Temple's inequality for a well between two plateaus

(a) A particle on the line has H = −d²/dx² + V with V = (1/2) tanh⁴x − 9 tanh³x + 12 tanh²x (ħ²/2m = 1). E₀ is its lowest energy. Enclose E₀ from the mean and variance of H in simple states, with a proved bound on the next level.
(b) As in (a), with V = 2 tanh⁴x − 9 tanh³x + 12 tanh²x.

Bounds are rounded outwards (lower ones down, upper ones up), ρ is rounded down, and energy variances are rounded up. Gaps and percentages come from the rounded numbers as printed.

(a) Put t = tanh x ∈ (−1, 1), so that t′ = 1 − t² and V = t⁴/2 − 9t³ + 12t², which tends to 43/2 on the left and 7/2 on the right.

Let E₁ be the bottom of the rest of the spectrum. The Rosen–Morse potential V₀ = 6t² − 2t has levels eₙ = 6 − (2 − n)² − 1/(2 − n)² while 2 − n > 1, and a continuum from 4. Since
  V − V₀ + 1/2 = t⁴/2 − 9t³ + 6t² + 2t + 1/2 = (1 − t)[(25/8)(t + 2/5)² + t²(43/8 − t/2)] ≥ 0
min–max gives E₁ ≥ 4 − 1/2 = 7/2.

If E₁ ≥ ρ, then (H − E₀)(H − ρ) ≥ 0, so a state of mean energy η < ρ and variance σ² gives Temple's bounds η − σ²/(ρ − η) ≤ E₀ ≤ η. Take ρ = 7/2.

For ψ = φ = e^(x/2) sech³x, (H − 11/4)ψ = (t⁴/2 − 9t³ + 3t)φ. Averaging over the normalized φ², (n + 6)⟨tⁿ⁺¹⟩ = n⟨tⁿ⁻¹⟩ + ⟨tⁿ⟩, so ⟨t⟩ = 1/6, ⟨t²⟩ = 1/6, ⟨t³⟩ = 1/16, ⟨t⁴⟩ = 1/16, ⟨t⁵⟩ = 1/32, ⟨t⁶⟩ = 1/32, ⟨t⁷⟩ = 7/384 and ⟨t⁸⟩ = 7/384. Then
  (ψ, (H − 11/4)ψ) = ⟨t⁴/2 − 9t³ + 3t⟩ = 1/32 − 9/16 + 1/2 = −1/32
  ‖(H − 11/4)ψ‖² = ⟨t⁸/4 − 9t⁷ + 81t⁶ + 3t⁵ − 54t⁴ + 9t²⟩ = 7/1536 − 21/128 + 81/32 + 3/32 − 27/8 + 3/2 = 907/1536
so η = 11/4 − 1/32 = 87/32 and σ² = 907/1536 − (1/32)² = 1811/3072. Thus E₀ ≥ 87/32 − (1811/3072)/(7/2 − 87/32) = 2357/1200 > 1.964.

For ψ = (1 − t/2)φ with φ = e^x·(sech x)^(5/2), (H − 3)ψ = (−t⁵/4 + 5t⁴ − 57t³/8 − t²/4 + 9t/4 − 1/2)φ. Averaging over the normalized φ², (n + 5)⟨tⁿ⁺¹⟩ = n⟨tⁿ⁻¹⟩ + 2⟨tⁿ⟩, so ⟨t⟩ = 2/5, ⟨t²⟩ = 3/10, ⟨t³⟩ = 1/5, ⟨t⁴⟩ = 13/80, ⟨t⁵⟩ = 1/8, ⟨t⁶⟩ = 17/160, ⟨t⁷⟩ = 7/80, ⟨t⁸⟩ = 49/640, ⟨t⁹⟩ = 21/320 and ⟨t¹⁰⟩ = 15/256. Then
  ‖ψ‖² = ⟨t²/4 − t + 1⟩ = 3/40 − 2/5 + 1 = 27/40
  (ψ, (H − 3)ψ) = ⟨t⁶/8 − 11t⁵/4 + 137t⁴/16 − 7t³ − 11t²/8 + 5t/2 − 1/2⟩ = 17/1280 − 11/32 + 1781/1280 − 7/5 − 33/80 + 1 − 1/2 = −161/640
  ‖(H − 3)ψ‖² = ⟨t¹⁰/16 − 5t⁹/2 + 457t⁸/16 − 569t⁷/8 + 3017t⁶/64 + 421t⁵/16 − 37t⁴ + 6t³ + 85t²/16 − 9t/4 + 1/4⟩ = 15/4096 − 21/128 + 22393/10240 − 3983/640 + 51289/10240 + 421/128 − 481/80 + 6/5 + 51/32 − 9/10 + 1/4 = 4751/20480
so η = 3 + (−161/640)/(27/40) = 1135/432 and σ² = (4751/20480)/(27/40) − (161/432)² < 0.205. Thus E₀ ≥ 1135/432 − 0.205/(7/2 − 1135/432) > 2.392.

So 2.392 ≤ E₀ ≤ 2.628, a gap of 26% of the binding energy (0.905 below the continuum at 7/2). Numerically (uncertified) E₀ ≈ 2.5948. On the same scale the lower bounds 1.964 and 2.392 miss it by 70% and 22%, and the upper bounds 2.719 and 2.628 by 14% and 3.7%. By Eckart's inequality the last state has a squared overlap of at least (ρ − η)/(ρ − E₀) ≥ (377/432)/(7/2 − 2.392) ≥ 0.78 with the true one.

(b) Put t = tanh x ∈ (−1, 1), so that t′ = 1 − t² and V = 2t⁴ − 9t³ + 12t², which tends to 23 on the left and 5 on the right.

The Rosen–Morse potential V₀ = 117t²/16 − 9t/4 has levels eₙ = 117/16 − (9/4 − n)² − (81/64)/(9/4 − n)² while 9/4 − n > 3√2/4, and a continuum from 81/16. Since
  V − V₀ + 1/3 = 2t⁴ − 9t³ + 75t²/16 + 9t/4 + 1/3 = (t + 1/6)²[(1 − t)(23/3 − 2t) + 3/16] + (199/1728 − 43t/432) ≥ 0
min–max gives E₁ ≥ 247/50 − 1/3 = 691/150.

Take ρ = 23/5.

For ψ = φ = e^(x/2) sech³x, (H − 11/4)ψ = (2t⁴ − 9t³ + 3t)φ. Averaging over the normalized φ², (n + 6)⟨tⁿ⁺¹⟩ = n⟨tⁿ⁻¹⟩ + ⟨tⁿ⟩, so ⟨t⟩ = 1/6, ⟨t²⟩ = 1/6, ⟨t³⟩ = 1/16, ⟨t⁴⟩ = 1/16, ⟨t⁵⟩ = 1/32, ⟨t⁶⟩ = 1/32, ⟨t⁷⟩ = 7/384 and ⟨t⁸⟩ = 7/384. Then
  (ψ, (H − 11/4)ψ) = ⟨2t⁴ − 9t³ + 3t⟩ = 1/8 − 9/16 + 1/2 = 1/16
  ‖(H − 11/4)ψ‖² = ⟨4t⁸ − 36t⁷ + 81t⁶ + 12t⁵ − 54t⁴ + 9t²⟩ = 7/96 − 21/32 + 81/32 + 3/8 − 27/8 + 3/2 = 43/96
so η = 11/4 + 1/16 = 45/16 and σ² = 43/96 − (1/16)² = 341/768. Thus E₀ ≥ 45/16 − (341/768)/(23/5 − 45/16) = 100/39 > 2.564.

For ψ = (1 − t/2)φ with φ = e^x·(sech x)^(5/2), (H − 3)ψ = (−t⁵ + 13t⁴/2 − 57t³/8 − t²/4 + 9t/4 − 1/2)φ. Averaging over the normalized φ², (n + 5)⟨tⁿ⁺¹⟩ = n⟨tⁿ⁻¹⟩ + 2⟨tⁿ⟩, so ⟨t⟩ = 2/5, ⟨t²⟩ = 3/10, ⟨t³⟩ = 1/5, ⟨t⁴⟩ = 13/80, ⟨t⁵⟩ = 1/8, ⟨t⁶⟩ = 17/160, ⟨t⁷⟩ = 7/80, ⟨t⁸⟩ = 49/640, ⟨t⁹⟩ = 21/320 and ⟨t¹⁰⟩ = 15/256. Then
  ‖ψ‖² = ⟨t²/4 − t + 1⟩ = 3/40 − 2/5 + 1 = 27/40
  (ψ, (H − 3)ψ) = ⟨t⁶/2 − 17t⁵/4 + 161t⁴/16 − 7t³ − 11t²/8 + 5t/2 − 1/2⟩ = 17/320 − 17/32 + 2093/1280 − 7/5 − 33/80 + 1 − 1/2 = −199/1280
  ‖(H − 3)ψ‖² = ⟨t¹⁰ − 13t⁹ + 113t⁸/2 − 737t⁷/8 + 2753t⁶/64 + 541t⁵/16 − 77t⁴/2 + 6t³ + 85t²/16 − 9t/4 + 1/4⟩ = 15/256 − 273/320 + 5537/1280 − 5159/640 + 46801/10240 + 541/128 − 1001/160 + 6/5 + 51/32 − 9/10 + 1/4 = 317/2048
so η = 3 + (−199/1280)/(27/40) = 2393/864 and σ² = (317/2048)/(27/40) − (199/864)² < 0.177. Thus E₀ ≥ 2393/864 − 0.177/(23/5 − 2393/864) > 2.672.

So 2.672 ≤ E₀ ≤ 2.770, a gap of 4.4% of the binding energy (2.24 below the continuum at 5). Numerically (uncertified) E₀ ≈ 2.7580. On the same scale the lower bounds 2.564 and 2.672 miss it by 8.7% and 3.8%, and the upper bounds 2.813 and 2.770 by 2.5% and 0.54%. By Eckart's inequality the last state has a squared overlap of at least (ρ − η)/(ρ − E₀) ≥ (7907/4320)/(23/5 − 2.672) ≥ 0.949 with the true one.